A particle in a convex heptagon

The vertices are A(2, 0), B(5, 1), C(5, 3), D(4, 5), E(1, 3), F(0, 2) and G(0, 1). Bound the lowest eigenvalue λ of the continuum −∇² with hard walls.

Bounds are rounded outwards (lower ones down, upper ones up), and mean energies are rounded up. Gaps and errors come from the printed bounds.

Each side has a linear function d that vanishes on it, and a point's distance from it is d/|∇d|.

side | function | length | value at (3, 2) | length/distance
AB | d₁ = 3y + 2 − x | √10 | 5 | 2
BC | d₂ = 5 − x | 2 | 2 | 1
CD | d₃ = 13 − 2x − y | √5 | 5 | 1
DE | d₄ = 2x + 7 − 3y | √13 | 7 | 13/7
EF | d₅ = x + 2 − y | √2 | 3 | 2/3
FG | d₆ = x | 1 | 3 | 1/3
GA | d₇ = x + 2y − 2 | √5 | 5 | 1

The area is S = 16, the perimeter P = 15.654, and the last column adds up to Q = 7.8571. As d₁ + d₂ + d₄ = 14, the inradius is R ≤ 14/(√10 + 1 + √13) ≤ 1.803. With j = 2.4048255… the first zero of J₀, the classical inequalities for convex regions give:

name | inequality | bound
Hersch | λ ≥ (π/2R)² | 0.7590
Makai | λ ≥ (πP/4S)² | 0.5904
Faber–Krahn | λ ≥ πj²/S | 1.135
Pólya–Szegő | λ ≤ j²Q/2S | 1.420
Pólya | λ ≤ (πP/2S)² | 2.362

Next, |∇ψ|² = (1/13)(2∂xψ − 3∂yψ)² + (1/13)(3∂xψ + 2∂yψ)². The longest chords in these directions are (14/13)×(2, −3) (between B and (37/13, 55/13)) and (3/2)×(3, 2) (between G and (9/2, 4)). On a chord t×v, the squared derivative along v costs at least π²/t², so λ ≥ π²(13/196 + 4/117) ≥ 0.9920.

Barta's bound is the infimum of −∇²φ/φ for a positive φ. With φ = d₁^0.8 d₂^0.6 d₃^0.4 d₄^0.9 d₅^0.1 d₆^0.5 d₇^0.3 that ratio is

1.6/d₁² + 0.24/d₂² + 1.2/d₃² + 1.17/d₄² + 0.18/d₅² + 0.25/d₆² + 1.05/d₇² − 0.96/(d₁d₂) + 0.64/(d₁d₃) + 15.84/(d₁d₄) + 0.64/(d₁d₅) + 0.8/(d₁d₆) − 2.4/(d₁d₇) − 0.96/(d₂d₃) + 2.16/(d₂d₄) + 0.12/(d₂d₅) + 0.6/(d₂d₆) + 0.36/(d₂d₇) + 0.72/(d₃d₄) + 0.08/(d₃d₅) + 0.8/(d₃d₆) + 0.96/(d₃d₇) − 0.9/(d₄d₅) − 1.8/(d₄d₆) + 2.16/(d₄d₇) − 0.1/(d₅d₆) + 0.06/(d₅d₇) − 0.3/(d₆d₇).

Exact Bernstein coefficients on 15 triangles show it to be at least 0.901. At (3, 2.1), where d = (5.3, 2, 4.9, 6.7, 2.9, 3, 5.2), it is 0.9036. This bound is below Faber–Krahn's.

Crouzeix–Raviart elements prove λ₂ ≥ 2.59, so Temple's bound is mean − variance/(2.59 − mean). The trial states are d₁d₂d₃d₄d₅d₆d₇ times a polynomial. The mean energy and variance below belong to the polynomial that is best for Temple, and Rayleigh's upper bound has its own.

degree | terms | mean | variance | Temple | Rayleigh | gap/Rayleigh | time
0 | 1 | 1.399 | 1.084 | 0.488 | 1.399 | 65% | 9 ms
1 | 3 | 1.427 | 1.058 | 0.517 | 1.378 | 62% | 10 ms
2 | 6 | 1.3993 | 1.0113 | 0.549 | 1.324 | 59% | 10 ms
4 | 15 | 1.402 | 0.83044 | 0.702 | 1.295 | 46% | 10 ms
6 | 28 | 1.390 | 0.679 | 0.824 | 1.285 | 36% | 20 ms
8 | 45 | 1.383 | 0.576 | 0.905 | 1.2806 | 29% | 40 ms

Lehmann–Goerisch with 866 quintic finite-element functions gives 1.276915 ≤ λ ≤ 1.276918. Measured from the latter, Temple's error at degree 8 is about 100 times Rayleigh's. At E, with 168.7°, ψ grows as r^1.07, but these polynomials as r².